An electron in a fourfold-symmetric island with 18 facets

In nm, the crystal is cut out by z ≥ 0, z ≤ 5, x + y ≤ 8, x + z ≤ 8, x + 2z ≤ 11 and x + y + 3z ≤ 16, with their images under x → −x, y → −y and x ↔ y. Bound the lowest eigenvalue λ of the continuum −∇² with hard walls, and the confinement energy 38.1λ/m meV for an effective mass of m = 0.25 electron masses.

Bounds are rounded outwards (lower ones down, upper ones up). Gaps, percentages and energies in meV come from the printed bounds.

facet | copies | corners | area | distance from (0, 0, 5/2) | copies×area/distance
z = 0 | 1 | (0, −8, 0), (8, 0, 0), (0, 8, 0), (−8, 0, 0) | 128 | 5/2 | 256/5
z = 5 | 1 | (0, −1, 5), (1, 0, 5), (0, 1, 5), (−1, 0, 5) | 2 | 5/2 | 4/5
x + y = 8 | 4 | (8, 0, 0), (0, 8, 0), (8/3, 16/3, 8/3), (16/3, 8/3, 8/3) | 128√2/9 | 4√2 | 128/9
x + z = 8 | 4 | (8, 0, 0), (16/3, 8/3, 8/3), (5, 2, 3), (5, −2, 3), (16/3, −8/3, 8/3) | 26√2/3 | 11√2/4 | 416/33
x + 2z = 11 | 4 | (5, −2, 3), (5, 2, 3), (1, 0, 5) | 4√5 | 6√5/5 | 40/3
x + y + 3z = 16 | 4 | (0, 1, 5), (1, 0, 5), (5, 2, 3), (16/3, 8/3, 8/3), (8/3, 16/3, 8/3), (2, 5, 3) | 89√11/18 | 17√11/22 | 3916/153

The volume is 320/3 + 5/3 + 4096/27 + 572/9 + 32 + 1513/27 = 11114/27, and a ball of that volume has a lower level (Faber–Krahn), so λ ≥ 0.4634. A trial state that is constant on scaled copies of the surface gives λ ≤ π²Σ(area/distance)/(3×volume) ≈ π²×117.76/(3×411.63), at most 0.9412.

The section at height z has the area S = 128 − 4z² for 0 ≤ z ≤ 8/3, 256 − 64z + 2z² for 8/3 ≤ z ≤ 3 and 412 − 152z + 14z² for 3 ≤ z ≤ 5. By Faber–Krahn in the plane it costs at least V = (2.4048255…)²π/S, so the lowest level of −f″ + Vf is a lower bound. With each slab's least V, integrate −f″ + Vf = 0.616f downwards from f(5) = 0:

down to z | largest S | V ≥ | −f′/f
4.75 | 5.875 | 3.09 | 4.20
4.5 | 11.50 | 1.57 | 2.19
4.25 | 18.88 | 0.962 | 1.47
4 | 28.00 | 0.648 | 1.08
3.75 | 38.88 | 0.467 | 0.822
3.5 | 51.50 | 0.352 | 0.626
3.25 | 65.88 | 0.275 | 0.467
3 | 82.00 | 0.221 | 0.329
2.75 | 95.13 | 0.190 | 0.204
2.5 | 103.0 | 0.176 | 0.089
2.25 | 107.8 | 0.168 | −0.024
2 | 112.0 | 0.162 | −0.139
1.75 | 115.8 | 0.156 | −0.265
1.5 | 119.0 | 0.152 | −0.409
1.25 | 121.8 | 0.149 | −0.588
1 | 124.0 | 0.146 | −0.830
0.75 | 125.8 | 0.144 | −1.20
0.5 | 127.0 | 0.143 | −1.89
0.25 | 127.8 | 0.142 | −3.86
0 | 128.0 | 0.141 | −158

With no node, λ ≥ 0.616. Among states even under x → −x and y → −y, Liu's Crouzeix–Raviart bound (11966 faces) puts the first two levels above 0.671 and 1.21. Given the second, Lehmann–Goerisch turns each Ritz upper bound into a lower one, here with polynomials on 93 tetrahedra:

degree | functions | lower | upper | gap/upper | time
2 | 110 | 0.735 | 0.762 | 3.5% | 20 ms
3 | 384 | 0.7504 | 0.7520 | 0.21% | 50 ms
4 | 928 | 0.75125 | 0.75148 | 0.031% | 0.1 s
6 | 3198 | 0.751380 | 0.751419 | 0.0052% | 0.8 s

With 0.751380 ≤ λ ≤ 0.751419, the energy is 114.510 to 114.517 meV, of which Faber–Krahn proves 62% and the slices 82%. The lowest level that is odd under x → −x lies in [1.12199, 1.12264], by the same method, so it is 56.47 to 56.59 meV higher.